Proving Temple's hypothesis for ¹Σg⁺, ³Σu⁺ and ¹Σu⁺ in He₄⁶⁺ (line, R = 2 bohr)

Two electrons move in the continuum around fixed nuclei: He(1), He(2), He(3) and He(4) lie on a line in that order, with spacing R, where R = 2. In atomic units Ĥ = h₁ + h₂ + 1/r₁₂, with h = −∇²/2 − 2/r_He(1) − 2/r_He(2) − 2/r_He(3) − 2/r_He(4). Energies omit the nuclear repulsion, 3·4/2 + 2·4/4 + 4/6 ≈ 8.667. The point group is D∞h, of whose rotations about the z axis only multiples of 45° are used to sort the states. In each of the sectors ¹Σg⁺ (totally symmetric), ³Σu⁺ (transforming like z) and ¹Σu⁺, the levels are E₀ ≤ E₁ ≤ …, with each multiplet counted once. How much repulsion must a bound on E₁ keep for Temple's inequality to bound E₀?

Bounds are rounded outwards (lower ones and ρ down, upper ones up). Gaps and widths come from the printed numbers, and the gaps are rounded up.

For a normalized ψ of K symmetrized correlated Gaussians, λ = ⟨Ĥ⟩ is an upper bound and r = (Ĥ − λ)ψ is the residual. If λ < ρ ≤ E₁, then (Ĥ − E₀)(Ĥ − ρ) ≥ 0, which gives Temple's E₀ ≥ λ − ‖r‖²/(ρ − λ). Even with half its kinetic energy, h is certified to stay above −8.4. So with T the electrons' kinetic energy and any s > 0, Ĥ + c ≥ (T + s)/2 for c = 16.8 + s/2. Dividing the product by Ĥ + c discounts the residual's short wavelengths, and gives the weighted bound E₀ ≥ λ − μ(ρ + c)/(ρ − λ) for a certified μ ≥ 2⟨r|(T + s)⁻¹|r⟩. Both norms are rounded up far enough to cover the rounding of λ.

The states of h below −1.7 are counted by the eigenvalues above 1 of its Birman–Schwinger kernel. Expanding that in 1540 Sturmians, with a bound on the rest, shows that eigenvalue number 18 is at most 0.989, so there are only 17: 5×σg + 4×σu + 2×πu + πg + δg. Gaussian orbitals |i⟩ approximate those, and πg + πu + 2×σg + σu more, marked °, allow for correlation. Bounds on their residuals prove h ≥ Σ eᵢ|i⟩⟨i| − 1.7(1 − P), where P projects on all 24. These are the main ones used below, with their radius about the centre of charge, their mean inverse distance from each kind of centre (which shows where they sit) and their e:

orbital | √⟨r²⟩ | ⟨1/r_He(1)⟩ | ⟨1/r_He(2)⟩ | e
1σg | 1.31 | 0.39 | 1.22 | −4.656
1σu | 1.64 | 0.46 | 1.19 | −4.362
2σg | 2.92 | 1.05 | 0.44 | −3.829
2σu | 2.86 | 1.02 | 0.55 | −3.752
3σg | 2.0 | 0.45 | 0.73 | −2.442
4σg | 2.5 | 0.37 | 0.53 | −2.285
3σu | 2.8 | 0.44 | 0.53 | −2.067
4σu | 3.9 | 0.41 | 0.35 | −1.801
5σg | 4.2 | 0.39 | 0.30 | −1.729
6σg° | 2.1 | 0.38 | 1.13 | −1.258

Without repulsion a configuration has its bare energy, the sum of its e. A state with an electron outside P is only known to lie above −4.656 − 1.7 = −6.356, a ceiling on every bound from these orbitals. Bazley's projection restores part of the repulsion: by Cauchy–Schwarz, 1/r₁₂ is at least the operator that is (Q r₁₂ Q)⁻¹ on a set Q of configurations and 0 elsewhere, so that replacement lowers every level. A bound is set either by an eigenvalue of the matrix inside Q or by something left outside. Q starts from the lowest two configurations. Each later step adds the lowest one outside if that holds the bound down, and otherwise the one that gains most at that step. The first few give a certificate: with their bare energies D on a diagonal and a rounded matrix M ≥ Q r₁₂ Q, completing squares in D + M⁻¹ − x leaves as many negative ones as there are eigenvalues below x. That is done with the exact M⁻¹ and shown rounded, without terms under 0.0005, and rounding M and x can leave it a little below the table's row for the same configurations. The conclusions use each table's last row, and not these short certificates. Each table also shows how far below λ the two bounds on E₀ fall with that ρ, rounded up.

¹Σg⁺ has 7·8/2 (σg⊗σg) + 5·6/2 (σu⊗σu) + 3·4/2 (πu⊗πu) + 2·3/2 (πg⊗πg) + 1·2/2 (δg⊗δg) = 53 configurations. With K = 256 (88 s), λ = −8.659250, ‖r‖² = 0.107, s = 5, c = 19.3 and μ = 5.36×10⁻⁶.

added to Q | its bare energy | ρ set by | ρ | ρ − λ | Temple gap | weighted gap
nothing |  | (1σu)² | −8.724 | −0.064750 | no bound | no bound
(1σg)² | −4.656 − 4.656 = −9.312 | Q's matrix | −8.703 | −0.043750 | no bound | no bound
(1σu)² | −4.362 − 4.362 = −8.724 | 1σg 2σg | −8.485 | 0.174250 | 0.615 | 0.000333
1σg 2σg | −4.656 − 3.829 = −8.485 | Q's matrix | −8.127 | 0.532250 | 0.202 | 0.000113
1σg 4σg | −4.656 − 2.285 = −6.941 | Q's matrix | −8.121 | 0.538250 | 0.199 | 0.000112
(2σg)² | −3.829 − 3.829 = −7.658 | Q's matrix | −8.118 | 0.541250 | 0.198 | 0.000111
1σg 5σg | −4.656 − 1.729 = −6.385 | Q's matrix | −8.116 | 0.543250 | 0.197 | 0.000111
all 53 |  | Q's matrix | −8.102 | 0.557250 | 0.193 | 0.000108

In this order it takes two configurations to lift ρ above λ. For the first three, with x = −8.128:

rows of M | rows of M⁻¹, to four decimals | diagonal of D + M⁻¹ − x
1.643  −0.622  0.418 | 0.7031  0.2024  −0.0701 | −0.4809
−0.622  2.008  −0.440 | 0.2024  0.5733  0.0574 | −0.0227
0.418  −0.440  2.921 | −0.0701  0.0574  0.3610 | 0.0040

The quadratic form is about −0.481(v₁ − 0.421v₂ + 0.146v₃)² + 0.0625(v₂ + 0.446v₃)² + 0.0018v₃². Outside Q nothing is below 1σu 2σu at −8.114, so E₁ ≥ −8.128, against the table's −8.127.

³Σu⁺ has 7·5 (σg⊗σu) + 3·2 (πu⊗πg) = 41 configurations. With K = 256 (90 s), λ = −8.5771920, ‖r‖² = 0.102, s = 5, c = 19.3 and μ = 3.68×10⁻⁶.

added to Q | its bare energy | ρ set by | ρ | ρ − λ | Temple gap | weighted gap
nothing |  | 1σg 2σu | −8.408 | 0.1691920 | 0.603 | 0.0002370
1σg 1σu | −4.656 − 4.362 = −9.018 | 1σg 2σu | −8.408 | 0.1691920 | 0.603 | 0.0002370
1σg 2σu | −4.656 − 3.752 = −8.408 | 1σu 2σg | −8.191 | 0.3861920 | 0.265 | 0.0001059
1σu 2σg | −4.362 − 3.829 = −8.191 | Q's matrix | −8.061 | 0.5161920 | 0.198 | 0.0000802
1σu 3σg | −4.362 − 2.442 = −6.804 | Q's matrix | −8.056 | 0.5211920 | 0.196 | 0.0000794
1σg 4σu | −4.656 − 1.801 = −6.457 | Q's matrix | −8.053 | 0.5241920 | 0.195 | 0.0000790
1σg 3σu | −4.656 − 2.067 = −6.723 | Q's matrix | −8.051 | 0.5261920 | 0.194 | 0.0000787
all 41 |  | Q's matrix | −8.042 | 0.5351920 | 0.191 | 0.0000775

Dropping the repulsion already gives ρ > λ. For the first three, with x = −8.064:

rows of M | rows of M⁻¹, to four decimals | diagonal of D + M⁻¹ − x
2.48  −0.45  0.57 | 0.4259  0.0472  −0.0614 | −0.5281
−0.45  2.94  −0.86 | 0.0472  0.3735  0.0895 | 0.0295
0.57  −0.86  3.29 | −0.0614  0.0895  0.3380 | 0.2110

The quadratic form is about −0.528(v₁ − 0.089v₂ + 0.116v₃)² + 0.218(v₃ + 0.385v₂)² + 0.0014v₂². Outside Q nothing is below 2σg 2σu at −7.581, so E₁ ≥ −8.064, against the table's −8.061.

¹Σu⁺ has 7·5 (σg⊗σu) + 3·2 (πu⊗πg) = 41 configurations. With K = 256 (74 s), λ = −8.196974, ‖r‖² = 0.129, s = 5, c = 19.3 and μ = 1.22×10⁻⁵.

added to Q | its bare energy | ρ set by | ρ | ρ − λ | Temple gap | weighted gap
nothing |  | 1σg 2σu | −8.408 | −0.211026 | no bound | no bound
1σg 1σu | −4.656 − 4.362 = −9.018 | Q's matrix | −8.199 | −0.002026 | no bound | no bound
1σg 2σu | −4.656 − 3.752 = −8.408 | 1σu 2σg | −8.191 | 0.005974 | 21.6 | 0.022687
1σu 2σg | −4.362 − 3.829 = −8.191 | Q's matrix | −7.974 | 0.222974 | 0.579 | 0.000620
1σu 3σg | −4.362 − 2.442 = −6.804 | Q's matrix | −7.954 | 0.242974 | 0.531 | 0.000570
1σg 3σu | −4.656 − 2.067 = −6.723 | Q's matrix | −7.948 | 0.248974 | 0.519 | 0.000557
1σu 6σg° | −4.362 − 1.258 = −5.620 | Q's matrix | −7.942 | 0.254974 | 0.506 | 0.000544
all 41 |  | Q's matrix | −7.919 | 0.277974 | 0.465 | 0.000500

In this order it takes two configurations to lift ρ above λ. For the first three, with x = −7.974:

rows of M | rows of M⁻¹, to four decimals | diagonal of D + M⁻¹ − x
1.221  −0.514  0.056 | 0.8914  0.1771  0.0471 | −0.1526
−0.514  2.857  −1.017 | 0.1771  0.4380  0.1576 | 0.0040
0.056  −1.017  2.764 | 0.0471  0.1576  0.4188 | 0.2018

The quadratic form is about 0.202(v₃ + 0.233v₁ + 0.781v₂)² − 0.164(v₁ − 0.858v₂)² + 0.0014v₂². Outside Q nothing is below 2σg 2σu at −7.581, so E₁ ≥ −7.974.

Below, E₀ is enclosed by λ and the smallest gap. Separate Ritz calculations bound E₁ from above. The width of E₀'s enclosure is given relative to the ionization energy (the ion's ground energy, from a separate trial function, less this level's upper bound: −4.654 + 8.659 = 4.005 for ¹Σg⁺, −4.654 + 8.577 = 3.923 for ³Σu⁺, −4.654 + 8.196 = 3.542 for ¹Σu⁺).

sector | leading configurations of E₀ → E₁ (uncertified) | E₀ | width | E₁ | E₁ − E₀
¹Σg⁺ | (1σg)² (78%) → 1σg 2σg (75%) | [−8.659358, −8.659250] | 0.0027% | [−8.102, −8.081] | [0.557, 0.579]
³Σu⁺ | 1σg 1σu (96%) → 1σg 2σu (84%) | [−8.5772695, −8.5771920] | 0.0020% | [−8.042, −8.030] | [0.535, 0.548]
¹Σu⁺ | 1σg 2σu (52%) → 1σu 2σg (50%) | [−8.197474, −8.196974] | 0.014% | [−7.919, −7.864] | [0.277, 0.334]

The lowest triplet is ³Σu⁺, as the same methods give ³Σg⁺ ≥ −8.145, ³Πu ≥ −6.878, ³Πg ≥ −6.671 and at least −6.356 in every other sector.